14 free fermions in a floor plan of twelve rectangles

· · · A ·
· B · C D
E F G H I
J K L · ·

The lettered columns are 1, 2, 1, 1 and 1 wide, and the rows, from the top, 1, 1, 3 and 3 high. Spinless fermions fill the lowest 14 levels λₙ of the continuum −∇² in their union, which has hard walls. Bound each level and the total energy. Is Weyl's two-term formula a bound?

Bounds are rounded outwards (lower ones down, upper ones up). Gaps and percentages come from the printed numbers.

With area 35, the Li–Yau bound on the sum is 2π×14²/35 ≥ 35.18. Cutting the region into rectangles, and freeing each side that isn't entirely wall, lowers every level. A rectangle's levels are π² times the sum of (half-waves/length)² along x and y:

piece | size | hard on | levels/π²
AC | 1×2 | left, top | (1/2)² + (1/4)² = 5/16; too high: (1/2)² + (3/4)² = 13/16
B | 2×1 | left, right, top | (1/2)² + (1/2)² = 1/2; too high: 1 + (1/2)² = 5/4
D | 1×1 | right, top | (1/2)² + (1/2)² = 1/2; too high: (1/2)² + (3/2)² = 5/2
EFGHI | 6×3 | left, right | (1/6)² + 0 = 1/36; (1/3)² + 0 = 1/9; (1/6)² + (1/3)² = 5/36; (1/3)² + (1/3)² = 2/9; (1/2)² + 0 = 1/4; (1/2)² + (1/3)² = 13/36; (2/3)² + 0 = 4/9; (1/6)² + (2/3)² = 17/36; too high: (1/3)² + (2/3)² = 5/9
JKL | 4×3 | left, right, bottom | (1/4)² + (1/6)² = 13/144; (1/2)² + (1/6)² = 5/18; (1/4)² + (1/2)² = 5/16; (1/2)² + (1/2)² = 1/2; too high: (3/4)² + (1/6)² = 85/144

Hard partitions raise every level:

piece | size | levels/π²
A | 1×1 | too high: 1 + 1 = 2
B | 2×1 | too high: (1/2)² + 1 = 5/4
CDHI | 2×4 | (1/2)² + (1/4)² = 5/16; (1/2)² + (1/2)² = 1/2; (1/2)² + (3/4)² = 13/16; too high: 1 + (1/4)² = 17/16
EFGJKL | 4×6 | (1/4)² + (1/6)² = 13/144; (1/4)² + (1/3)² = 25/144; (1/2)² + (1/6)² = 5/18; (1/4)² + (1/2)² = 5/16; (1/2)² + (1/3)² = 13/36; (1/2)² + (1/2)² = 1/2; (1/4)² + (2/3)² = 73/144; (3/4)² + (1/6)² = 85/144; (3/4)² + (1/3)² = 97/144; (1/2)² + (2/3)² = 25/36; (1/4)² + (5/6)² = 109/144; (3/4)² + (1/2)² = 13/16; too high: (1/2)² + (5/6)² = 17/18

Crouzeix–Raviart levels μₙ on triangles of diameter at most h give 1/λₙ ≤ 1/μₙ + (0.1893h)² (Liu). This proves λ₁₇ ≥ 8.08, which lets the Lehmann–Goerisch method turn 16 piecewise polynomial Ritz functions into lower bounds. Level by level, there are four lower bounds and two upper ones:

n | ≥ cut | ≥ enclosing 6×8 box | ≥ Liu | ≥ Lehmann | ≤ Ritz | ≤ partitioned
1 | 0.274 | 0.428 | 0.749 | 0.75465 | 0.75466 | 0.892
2 | 0.891 | 0.891 | 1.401 | 1.41027 | 1.41028 | 1.714
3 | 1.096 | 1.250 | 1.843 | 1.85845 | 1.85846 | 2.742
4 | 1.370 | 1.662 | 2.631 | 2.66118 | 2.66120 | 3.085
5 | 2.193 | 1.713 | 2.748 | 2.77326 | 2.77328 | 3.085
6 | 2.467 | 2.484 | 3.384 | 3.41559 | 3.41560 | 3.565
7 | 2.741 | 2.621 | 3.957 | 4.01442 | 4.01446 | 4.935
8 | 3.084 | 2.741 | 4.233 | 4.29290 | 4.29296 | 4.935
9 | 3.084 | 3.084 | 4.558 | 4.61361 | 4.61366 | 5.004
10 | 3.564 | 3.564 | 5.167 | 5.24905 | 5.24910 | 5.826
11 | 4.386 | 3.855 | 5.665 | 5.75982 | 5.76003 | 6.649
12 | 4.660 | 4.129 | 6.118 | 6.22326 | 6.22363 | 6.854
13 | 4.934 | 4.540 | 6.253 | 6.35898 | 6.35934 | 7.471
14 | 4.934 | 4.934 | 6.834 | 6.96354 | 6.96456 | 8.020

Below, bracketing sums the cut and partitioned columns, and the finer Liu row and the last row sum theirs. The other rows are separate runs. Rows with a polynomial degree use Lehmann–Goerisch and Ritz, on meshes that are plain or graded towards the re-entrant corners. Liu's totals are compared with the last upper bound.

method | size | total ≥ | total ≤ | gap/upper | time
bracketing | 5 and 4 pieces | 39.6 | 64.8 | 39% | –
Liu, h = 0.90 | 394 edges | 46.56 | – | 17% | 40 ms
Liu, h = 0.23 | 6616 edges | 55.54 | – | 1.4% | 0.9 s
degree 2 | 115 functions | no bound, as Ritz value 16 is 8.927 | 60.23 | – | 8 ms
degree 3 | 277 functions | 52.8 | 56.8 | 7.0% | 30 ms
degree 3, graded | 805 functions | 54.3 | 56.6 | 4.1% | 70 ms
degree 5, graded | 3811 functions | 56.3489 | 56.3513 | 0.0043% | 0.3 s

With perimeter 30, Weyl's (35λ − 30√λ)/(4π) = n − 1/2 gives 1.06, 1.63, 2.16, 2.65, 3.13, 3.60, 4.06, 4.51, 4.96, 5.40, 5.84, 6.28, 6.71, 7.14. It is over 0.6% too high for n = 1, 2, 3, 5, 6, 7, 8, 9, 10, 11, 12, 13 and 14, so it is no lower bound. Its total is 59.1.